Barta bounds for the 3dδ level of NeN¹⁶⁺ at R = 0.6

An electron in ℝ³ has H = −½Δ − 10/r_A − 7/r_B in atomic units, with A and B fixed 0.6 apart. With ξ = (r_A+r_B)/0.6 and η = (r_B−r_A)/0.6, 3dδ is ρ²e^(2iφ)f(ξ)g(η), in cylindrical ρ and φ, where f has no node and g has no node. We enclose its energy E without any integral.

Bounds are rounded outwards (lower ones down, upper ones up). Gaps come from the printed bounds.

The atomic ψ = ρ²e^(2iφ)exp(−(10/3)r_A) has Hψ/ψ = −50/9 − 7/r_B, which has no floor. With both cusps, ρ²e^(2iφ)exp(−(10/3)r_A − (7/3)r_B) has Hψ/ψ = −149/18 − (70/9)cos θ, where AB subtends θ at the electron, so −289/18 ≤ E ≤ −1/2.

For E = −(50/9)p², 2r_Ar_B(H−E) acts on fg as the sum of
X = −(ξ²−1)∂² − 6ξ∂ + p²(ξ²−1) − 10.2ξ and Y = −(1−η²)∂² + 6η∂ + p²(1−η²) − 1.8η.
X's lowest eigenvalue α and Y's lowest β grow with p and cancel at 3dδ, so α + β ≥ 0 at some p proves E ≥ −(50/9)p². By Barta's inequality they lie within the ranges of Xf/f and Yg/g for positive trial functions.

From below, take p = 1.56, t = (ξ−1)/(ξ+1) in [0,1), and f = (ξ+1)^(0.27) e^(−1.56ξ)h(t). Then Xf/f has the term (3.12×3.27 − 10.2)ξ ≥ 0.0024, and the rest is −1.6524 − 0.6129t − [t(1−t)²h″ + (3 − 7.7t − 1.54t²)h′]/h. Put h = exp(∫v dt) with v = 0.07. That makes the rest
−1.8624 − 0.0788t + 0.1176t² − 0.0049t³,
whose turning and end values are −1.8624 at t = 0, −1.8758 at 0.34 and −1.8285 at 1. Adding the ξ term's 0.0024, α ≥ −1.874.
Put g = exp(∫v dη) with v = 0.33 + 0.35η. Then Yg/g = 2.4336 − 1.8η − 2.4336η² − (1−η²)(0.4589 + 0.231η + 0.1225η²) + 6η(0.33 + 0.35η)
= 1.9747 − 0.051η + 0.0028η² + 0.231η³ + 0.1225η⁴,
whose turning and end values are 1.9200 at η = −1, 1.9850 at −0.31, 1.9662 at 0.25 and 2.2800 at 1. So β ≥ 1.920, α + β ≥ 0.046, and E ≥ −(50/9)(1.56)² ≥ −13.52. Here and below, coefficients are shown rounded, but each step and value uses the exact ones.

From above, take p = 1.547, and f = (ξ+1)^(0.29) e^(−1.547ξ)h(t). Then Xf/f has the term (3.094×3.29 − 10.2)ξ ≤ −0.02074, and the rest is −1.7673 − 0.6641t − [t(1−t)²h″ + (3 − 7.608t − 1.58t²)h′]/h. Put h = exp(∫v dt) with v = 0.07. That makes the rest
−1.9773 − 0.1364t + 0.1204t² − 0.0049t³,
whose turning and end values are −1.9773 at t = 0, −2.0169 at 0.59 and −1.9982 at 1. Adding the ξ term's −0.02074, α ≤ −1.998.
Put g = exp(∫v dη) with v = 0.33 + 0.3η. Then Yg/g = 2.3932 − 1.8η − 2.3932η² − (1−η²)(0.4089 + 0.198η + 0.09η²) + 6η(0.33 + 0.3η)
= 1.9843 − 0.018η − 0.2743η² + 0.198η³ + 0.09η⁴,
whose turning and end values are 1.6200 at η = −1, 1.9846 at −0.03, 1.9267 at 0.68 and 1.9800 at 1. So β ≤ 1.985, α + β ≤ −0.013, and E ≤ −(50/9)(1.547)² ≤ −13.29.

At p = 1.56, α's floor −1.874 becomes −2.27 without the coefficient 0.07. At p = 1.56, β's floor 1.920 becomes 0.30 without the coefficient 0.33 and −0.18 without the coefficient 0.35. Without (ξ+1)^(0.27), Xf/f would fall like −0.84ξ and give no bound.

Tuning p and the polynomials in the two exponents, of the listed degrees in t and η, gives these bounds on E. It starts from a fit to the finite-difference results below. The slack is how far the floors lie under α and β at the true p.
degrees | lower | upper | gap/(−E) | slack under α, β | time
0, 0 | −19.4 | −12.2 | 54% | 0.4, 4 | 5 ms
0, 1 | −16.1 | −12.7 | 25% | 0.4, 2 | 30 ms
1, 2 | −13.428 | −13.342 | 0.64% | 0.002, 0.02 | 80 ms
1, 3 | −13.407 | −13.368 | 0.29% | 0.002, 0.003 | 80 ms
2, 4 | −13.4027 | −13.4012 | 0.011% | 0.0001, 0.0006 | 80 ms
3, 6 | −13.401965 | −13.401935 | 0.00022% | <10⁻⁶, 1×10⁻⁵ | 0.1 s

Finite differences, uncertified, give E ≈ −13.4020 and α = −β ≈ −1.967. At degree 2, the best Yg/g touches its floor at −1.00 (weight 0.11) and 0.25 (weight 0.89), the weights being the Lagrange multipliers of the search for the highest floor. As a distribution these have ⟨η⟩ = 0.11 and ⟨η²⟩ = 0.17, against the true 0.10 and 0.16.